Stability against breakup of t μ⁺ e⁻ e⁻

Four point charges move in continuous three-dimensional space, with H = Σ pᵢ²/2mᵢ + Σᵢ<ⱼ qᵢqⱼ/rᵢⱼ and ħ = 1. Particles 1 to 4 are t, μ⁺, e⁻, e⁻, with charges +1, +1, −1, −1 and masses 5496.9, 206.77, 1, 1 in electron masses, so that energies are in hartree. Only Coulomb forces act, and nothing decays. E is the bottom of the spectrum, at zero total momentum, with identical particles symmetric in space. Labels such as 13 name groups of particles. Is there a bound state, and by how much?

All bounds are rounded outwards (lower ones down, upper ones up), with T and the required −V rounded up. Percentages come from the printed numbers and, except the first trial function's, are rounded down.

By the HVZ theorem the continuum starts at the lowest breakup into two fragments. A trial energy proves binding only against lower bounds on those. A fragment with no attraction counts as 0, and a pair with attraction −g/r and ν = 1/mᵢ + 1/mⱼ has −g²/(2ν). Triples are bounded below by a verified local energy (Barta) or by their pairs. Upper bounds come from Gaussians or from their own breakups. Rounded outwards:
13 (t e⁻), 14: g = 1, ν = 1/5496.9 + 1, energy [−0.49991, −0.49990]
23 (μ⁺ e⁻), 24: g = 1, ν = 1/206.77 + 1, energy [−0.49760, −0.49759]
123 (t μ⁺ e⁻), 124: [−0.59152, −0.58995], at least 18% below its pair 13
134 (t e⁻ e⁻): [−0.53180, −0.52764], at least 5.5% below its pair 13
234 (μ⁺ e⁻ e⁻): [−0.52777, −0.52505], at least 5.5% below its pair 23

The breakups, up to symmetry, are:
fragments | their charges | energy
13 + 24 | 0, 0 | [−0.99751, −0.99749]
123 + 4 | +1, −1 | [−0.59152, −0.58995]
134 + 2 | −1, +1 | [−0.53180, −0.52764]
234 + 1 | −1, +1 | [−0.52777, −0.52505]
12 + 34 | +2, −2 | 0
The lowest is 13 + 24.

A first trial function is exp(−Σ aᵢⱼrᵢⱼ²), with a₁₃ = a₁₄ = 0.12, a₂₃ = a₂₄ = 0.12 and the rest zero. Its kinetic energy is (3/2)Σaν ≈ (3/2)(2 × 0.12 × 1.000 + 2 × 0.12 × 1.005) ≈ 0.722. Each ⟨1/r⟩ is √(8/(πΩ)), where Ω is the pair's resistance in a network of conductances aᵢⱼ: Ω₁₂ = 8.333, Ω₁₃ = Ω₁₄ = 6.250, Ω₂₃ = Ω₂₄ = 6.250, Ω₃₄ = 8.333. The potential energy is 0.5528 − 2 × 0.6383 − 2 × 0.6383 + 0.5528 ≈ −1.448. The total, about −0.726, is 27% short of −0.99751.

Sums of such Gaussians, symmetrized and with every aᵢⱼ locally optimized as a random search adds terms, under a growing cap on their widths, give in ball arithmetic the upper bounds U. Margins are relative, and rounded down.
Gaussians | U | margin below −0.99751 | seconds
1 | −0.872 | −12.6% | 0.03
3 | −1.007 | 0.951% | 0.08
8 | −1.108 | 11.0% | 0.6
20 | −1.13905 | 14.1% | 1.4
60 | −1.14925 | 15.2% | 3.0
200 | −1.15093 | 15.3% | 13

U first passes −0.99751 with three Gaussians. The system is bound, by at least 0.153. A separate comparison with the clamped-nuclei curve of H₂ gives E ≥ −1.1537, so the binding energy is at most 0.157.

In the last trial state (⟨1/r⟩ is rounded so as to raise the energy, and ⟨r⟩ is uncertified):
pairs | qᵢqⱼ | ⟨1/r⟩ | ⟨r⟩ | ⟨r⟩ of the pair alone
12 | +1 | 0.68307 | 1.51 | –
13, 14 | −1 | 0.89019 | 1.60 | 1.50
23, 24 | −1 | 0.88693 | 1.61 | 1.51
34 | +1 | 0.56977 | 2.24 | –
Its potential energy is thus V ≤ −2.3014, and its kinetic energy is found to be T ≤ 2.4850/m₁ + 2.4620/m₂ + 0.56907/m₃ + 0.56907/m₄. For other masses the same state, best dilated, gives E ≤ −V²/(4T). That proves binding if it's below each breakup whose fragments don't have opposite charges, since a 1/r tail binds any that do. For example:
change | T | E ≤ | those breakups ≥ | verdict
m₂ × 0.5 | 1.1625 | −1.1390 | −0.9952 (13 + 24) | bound
m₂ × 0.9 | 1.1519 | −1.1495 | −0.9973 (13 + 24) | bound
m₂ × 1.1 | 1.1495 | −1.1519 | −0.9978 (13 + 24) | bound
m₂ × 2 | 1.1446 | −1.1568 | −0.9988 (13 + 24) | bound
m₃ × 0.5 | 1.7196 | −0.7700 | −0.7494 (14 + 23) | bound
m₃ × 0.9 | 1.2138 | −1.0908 | −0.9480 (14 + 23) | bound
m₃ × 1.1 | 1.0988 | −1.2050 | −1.0475 (13 + 24) | bound
m₃ × 2 | 0.86597 | −1.5290 | −1.4973 (13 + 24) | bound
At the original masses it's enough that −V ≥ 2.1426 > √(4 × 1.1505 × 0.99751). The repulsions add up to at most 1.253 and can only raise thresholds, so they could all be 12% stronger.